Ground-state bootstrap of a loop of three Josephson junctions

Superconducting islands 1 and 2 and the ground, 0, are joined by the junctions 1–0, 1–2 (flux phase π) and 2–0. A junction of the default area, 1, has capacitance C and Josephson energy 15, in units of e²/2C. A further capacitance 0.5C joins 1–2. H = 4nᵀc⁻¹n + V, where c is the capacitance matrix in units of C, nⱼ = −i ∂/∂φⱼ counts Cooper pairs, with no cut-off, and
  V = −15 cos φ₁ − 15 cos φ₂ + 15 cos(φ₁ − φ₂).
Bound the ground energy E₀ on both sides.

Bounds, including derived ones, are rounded outwards (lower ones down, upper ones up). Gaps and growth factors come from the printed numbers, and keep two significant digits.

Here c = [2.5, −1.5; −1.5, 2.5], so the charging energy is 2.5n₁² + 3n₁n₂ + 2.5n₂². The ground state is invariant under (φ₁, φ₂) → (−φ₁, −φ₂) and (φ₁, φ₂) → (φ₂, φ₁). For an angle θ, write i[H, θ] = 2κm with [θ, m] = i, and V′ = i[m, V]. The stationarity of m sin tθ is the recursion 2κt⟨m cos tθ m⟩ = ⟨V′ sin tθ⟩ − ½κt³⟨cos tθ⟩. For instance, at t = 1:
  θ = φ₁: κ = 2.5, m = n₁ + 0.6n₂, V′ = 15 sin φ₁ + 9 sin φ₂ − 6 sin(φ₁ − φ₂)
    ⟨m cos θ m⟩ = 1.5 − 0.25⟨cos φ₁⟩ − 0.6⟨cos φ₂⟩ − 1.5⟨cos 2φ₁⟩ − 0.9⟨cos(φ₁ + φ₂)⟩ + 0.9⟨cos(φ₁ − φ₂)⟩ + 0.6⟨cos(2φ₁ − φ₂)⟩
  θ = φ₁ − φ₂: κ = 2, m = 0.5n₁ − 0.5n₂, V′ = 7.5 sin φ₁ − 7.5 sin φ₂ − 15 sin(φ₁ − φ₂)
    ⟨m cos θ m⟩ = (−30 + 15⟨cos φ₁⟩ + 15⟨cos φ₂⟩ − 4⟨cos(φ₁ − φ₂)⟩ − 15⟨cos(2φ₁ − φ₂)⟩ − 15⟨cos(φ₁ − 2φ₂)⟩ + 30⟨cos(2φ₁ − 2φ₂)⟩)/16

For a real periodic F, H is the local energy ε = (H exp F)/exp F plus a positive form in the operators ∂ⱼ − ∂ⱼF. Take
  F = 1.5 cos φ₁ + 1.5 cos φ₂ − 1.6 cos(φ₁ − φ₂)
  ∂₁F = −1.5 sin φ₁ + 1.6 sin(φ₁ − φ₂)
  ∂₂F = −1.5 sin φ₂ − 1.6 sin(φ₁ − φ₂)
  ε = −8.185 − 8.85 cos φ₁ − 8.85 cos φ₂ + 2.8125 cos 2φ₁ + 3.375 cos(φ₁ + φ₂) + 8.425 cos(φ₁ − φ₂) + 2.8125 cos 2φ₂ − 2.4 cos(2φ₁ − φ₂) − 2.4 cos(φ₁ − 2φ₂) + 2.56 cos(2φ₁ − 2φ₂)
A sum of squares proves ε ≥ −17.3, so E₀ ≥ −17.3. With more harmonics,
  F = 1.7 cos φ₁ + 1.7 cos φ₂ − 0.1 cos 2φ₁ − 0.1 cos(φ₁ + φ₂) − 1.5 cos(φ₁ − φ₂) − 0.1 cos 2φ₂
  ε = −9.615 − 6.67 cos φ₁ − 6.67 cos φ₂ + 2.6125 cos 2φ₁ + 2.935 cos(φ₁ + φ₂) + 7.505 cos(φ₁ − φ₂) + 2.6125 cos 2φ₂ − 0.85 cos 3φ₁ − 1.19 cos(2φ₁ + φ₂) − 2.04 cos(2φ₁ − φ₂) − 1.19 cos(φ₁ + 2φ₂) − 2.04 cos(φ₁ − 2φ₂) − 0.85 cos 3φ₂ + 0.05 cos 4φ₁ + 0.08 cos(3φ₁ + φ₂) + 0.3 cos(3φ₁ − φ₂) + 0.1 cos(2φ₁ + 2φ₂) + 2.19 cos(2φ₁ − 2φ₂) + 0.08 cos(φ₁ + 3φ₂) + 0.3 cos(φ₁ − 3φ₂) + 0.05 cos 4φ₂
Now ε ≥ −16.73, so E₀ ≥ −16.73.

At level L, an operator O combines products of up to L of V's exponentials, and of up to L − 1 with one nⱼ. Every state has ⟨O†O⟩ ≥ 0, and the ground state is stationary and has ⟨O†[H, O]⟩ ≥ 0 too. The least and greatest ⟨H⟩ that they allow bound E₀, by exactly checked semidefinite duals. The gap is from the lower bound to the best trial energy, relative to the zero-point energy, E₀ − min V ≈ 6.65.

L | operators | lower, from ⟨O†O⟩ alone | lower | upper | gap | seconds
1 | 9 | −17.86 | −17.33 | none | 0.22 | 0.1
2 | 33 | −16.07 | −15.899 | −14.36 | 0.0074 | 0.2
3 | 75 | −15.892 | −15.84969 | −15.32 | 2.7×10⁻⁵ | 1
4 | 135 | −15.8584 | −15.8495141 | −15.51 | 2.6×10⁻⁷ | 7

Trial states give E₀ ≤ −14.50 (a product state) and E₀ ≤ −15.8495124 (all |nⱼ| ≤ 15). The bootstrap's upper bound can't pass about −15.74, the ground energy with n shifted by (0, 0.5), whose commutators are the same. With constraints left out at level 3:

restriction | lower | distance from the best trial energy grows by
only multiples of one term's angle | −15.864 | ×82
⟨O†[H, O]⟩ ≥ 0 only at level 2, stationarity kept | −15.8589 | ×53
no product of three exponentials | −15.8512 | ×9.5
no new operator uses φ₁ or φ₂ | −15.881 | ×180
no new operator uses φ₁ − φ₂ | −15.864 | ×82

The constraints bound other means too. The last two columns are uncertified.

mean of | certified at level 3, with ⟨H⟩ ≤ the trial energy | an optimum of ⟨O†O⟩ ≥ 0 at level 1 | product state
cos φ₁ | [0.3924, 0.3947] | 0.43 | 0.50
cos(φ₁ − φ₂) | [−0.4588, −0.4545] | −0.47 | −0.21
n₁² | [0.8550, 0.8630] | 0.61 | 0.73
n₁n₂ | [−0.5001, −0.4920] | −0.33 | 0 within 10⁻⁴

O = −0.8 sin φ₁ + 0.8 sin φ₂ − sin(φ₁ − φ₂) has zero mean, ⟨O[H, O]⟩ ≤ 1.837 and ⟨O²⟩ ≥ 3.471, so E₁ − E₀ ≤ 0.530 (diagonalization gives 0.296). With a flux phase of 0 on junction 1–2 instead, level 3 and a trial state put E₀ in [−35.07854, −35.07852], lower by at least 19.2. With a flux phase of π/2 on junction 1–2 instead, level 3 and a trial state put E₀ in [−29.77168, −29.77166], lower by at least 13.9. The harmonic approximation min V + ½Σω, with min V ≈ −22.5 and ω ≈ 6.71, 7.75, gives −15.27, which is provably too high.